First hole band in a continuum model of twisted bilayer MoTe₂ at 2°, with a 5 meV bias

Take a moiré period of 10.1 nm and a mass of 0.6 mₑ, rounded so that a wave p = (h, j), in reciprocal vectors 60° apart, costs 33|p|² = 33(h² + hj + j²) meV. Summing over g = (1, 0), (−1, 1), (0, −1), and with illustrative couplings, one valley's holes see −16 Σ cos(g·r + 90°) + 2.5 in layer 1 and −16 Σ cos(g·r − 90°) − 2.5 in layer 2. Tunnelling out of layer 2 multiplies by −24 Σ exp(iq·r), over q = (−1/3, −1/3), (2/3, −1/3), (−1/3, 2/3). Bloch vector k has p = k + G + K in layer 1 and k + G − K in layer 2, with K = (1/3, 1/3). G is any reciprocal vector. With bands E₁(k) ≤ E₂(k) ≤ …, bound the first one's width W and the gap Δ = min E₂ − max E₁, and test whether the band is topological.

Bounds not marked as approximate are rounded outwards (lower ones down, upper ones up), scaled squared distances up and margins down. Percentages and bounds on W and Δ come from the printed numbers.

The potential is at least −44.1 and the tunnelling at most 72 in norm, so H ≥ 33|p|² − 116.1. Using that on the waves beyond a cutoff, in the Schur complement, gives a lower matrix to set against Ritz's. At Γ and ±K, combine each wave with its turns by 120°, which takes (1, 0) to (−1, 1), and by 240°, weighted by 1, ωᵐ and ω²ᵐ, with ω = exp(2πi/3). H conserves this rotation index m, and the waves with |p|² ≤ 1/3 give these small matrices:

k | m | layer: diagonal entry | size of coupling | lowest level ≤ | with more waves
Γ | 0 | 1: 11 + 2.5 − 16 cos 90° = 13.5; 2: 11 − 2.5 − 16 cos 90° = 8.5 | 48 | −37.06 | [−44.93, −44.92]
Γ | 1 | 1: 11 + 2.5 − 16 cos 210° ≈ 27.356; 2: 11 − 2.5 − 16 cos 210° ≈ 22.356 | 24 | 0.73 | [−23.32, −23.31]
Γ | 2 | 1: 11 + 2.5 − 16 cos 330° ≈ −0.36; 2: 11 − 2.5 − 16 cos 330° ≈ −5.36 | 24 | −26.98 | [−30.10, −30.09]
K | 0 | 1: 11 + 2.5 − 16 cos 90° = 13.5; 2: −2.5 | 24√3 | −36.83 | [−46.76, −46.75]
K | 1 | 1: 11 + 2.5 − 16 cos 330° ≈ −0.356 | – | −0.35 | [−23.43, −23.42]
K | 2 | 1: 11 + 2.5 − 16 cos 210° ≈ 27.36 | – | 27.36 | [−19.64, −19.63]
−K | 0 | 1: 2.5; 2: 11 − 2.5 − 16 cos 90° = 8.5 | 24√3 | −36.17 | [−46.46, −46.45]
−K | 1 | 2: 11 − 2.5 − 16 cos 330° ≈ −5.356 | – | −5.35 | [−25.74, −25.73]
−K | 2 | 2: 11 − 2.5 − 16 cos 210° ≈ 22.36 | – | 22.36 | [−20.04, −20.03]

In the whole zone |k| ≤ 1/√3, and one lower matrix serves for all levels below −22 if the omitted waves lie higher:

waves | omitted waves at least | upper − lower for E₁ and E₂ at the corners
24 | 33(√(13/3) − 1/√3)² − 116.1 ≈ −41 | no bound
42 | 33(√(19/3) − 1/√3)² − 116.1 ≈ 8 | up to about 0.29
72 | 33(√(31/3) − 1/√3)² − 116.1 ≈ 113 | up to about 0.00045

The rotations and a mirror with complex conjugation leave 1/6 of the zone, a triangle with corners Γ = (0, 0), K′ = (2/3, −1/3) and K = (1/3, 1/3) (K′ is equivalent to −K). Cut it into cells, and let μ ≤ E₁ be the lower matrix's least eigenvalue. For any point c, μ − 33|k − c|² is concave in k, so its least value at the corners bounds the whole cell. With rounded entries, four triangles give E₁ ≥ −48.44:

corners | μ there | c | 33 × squared distance to c | least difference
Γ, (1/3, −1/6), (1/6, 1/6) | −44.93, −45.88, −46.00 | (0.22, 0.01) | 1.68, 0.80, 0.63 | −46.68
(1/6, 1/6), (1/3, −1/6), K | −46.00, −45.88, −46.76 | (0.33, 0.11) | 0.69, 2.50, 1.68 | −48.44
(1/3, −1/6), (1/2, 0), K | −45.88, −46.45, −46.76 | (0.33, 0.11) | 2.50, 0.74, 1.68 | −48.44
(1/3, −1/6), K′, (1/2, 0) | −45.88, −46.46, −46.45 | (0.54, −0.17) | 1.39, 0.73, 0.79 | −47.27

From above, freeze each cell's lowest state at its centre. Its energy is convex in k, so the corners prove E₁ ≤ −43.37:

corners | frozen state's energy there
Γ, (1/3, −1/6), (1/6, 1/6) | −43.69, −44.77, −44.85
(1/6, 1/6), (1/3, −1/6), K | −45.70, −43.37, −45.03
(1/3, −1/6), (1/2, 0), K | −43.68, −46.21, −44.73
(1/3, −1/6), K′, (1/2, 0) | −45.15, −45.63, −45.48

E₂ is bounded from below like E₁, after adding to the lower matrix a large multiple of the projector on the centre's lowest state, which has rank one. Conversely, E₁ ≤ −46.75097 at K, E₁ ≥ −44.92316 at Γ and E₂ ≤ −30.09939 at Γ, so Δ ≤ 14.82377 and W ≥ 1.82781. The slack is the distance to that, as a share of it. Now bisect the worst cell repeatedly, each half keeping its parent's bound if that is better. Here the corner values and distances aren't rounded.

triangles, at most | min E₁ ≥ | max E₁ ≤ | min E₂ ≥ | W ≤ | slack | time
4 | −48.40 | −43.37 | −30.53 | 5.03 | 175% | 0.2 s
16 | −46.87 | −44.83 | −30.10 | 2.04 | 12% | 0.7 s
64 | −46.75111 | −44.92314 | −30.09956 | 1.82797 | 0.0088% | 2.0 s

So 1.82781 ≤ W ≤ 1.82797 and 14.82358 ≤ Δ ≤ 14.82377 meV. The band is isolated, with Δ/W ≥ 8.1, and has m = 0, 0 and 0 at Γ, K and −K. Up to sign, their sum is the Chern number modulo 3, so that is a multiple of 3, perhaps zero.

As the phase varies from its 90°, these are the lowest state's m and the least margin by which it lies below the next:

phase | Γ | K | −K
10° | 0, by 39 | 0, by 41 | 0, by 41
40° | 0, by 35 | 0, by 38 | 0, by 37
70° | 0, by 24 | 0, by 30 | 0, by 29
100° | 0, by 10 | 0, by 19 | 0, by 16
130° | 2, by 0.63 | 0, by 13 | 0, by 9.2
160° | 2, by 3.6 | 0, by 13 | 0, by 9.2

So bands 1 and 2 touch at Γ between 100 and 130°.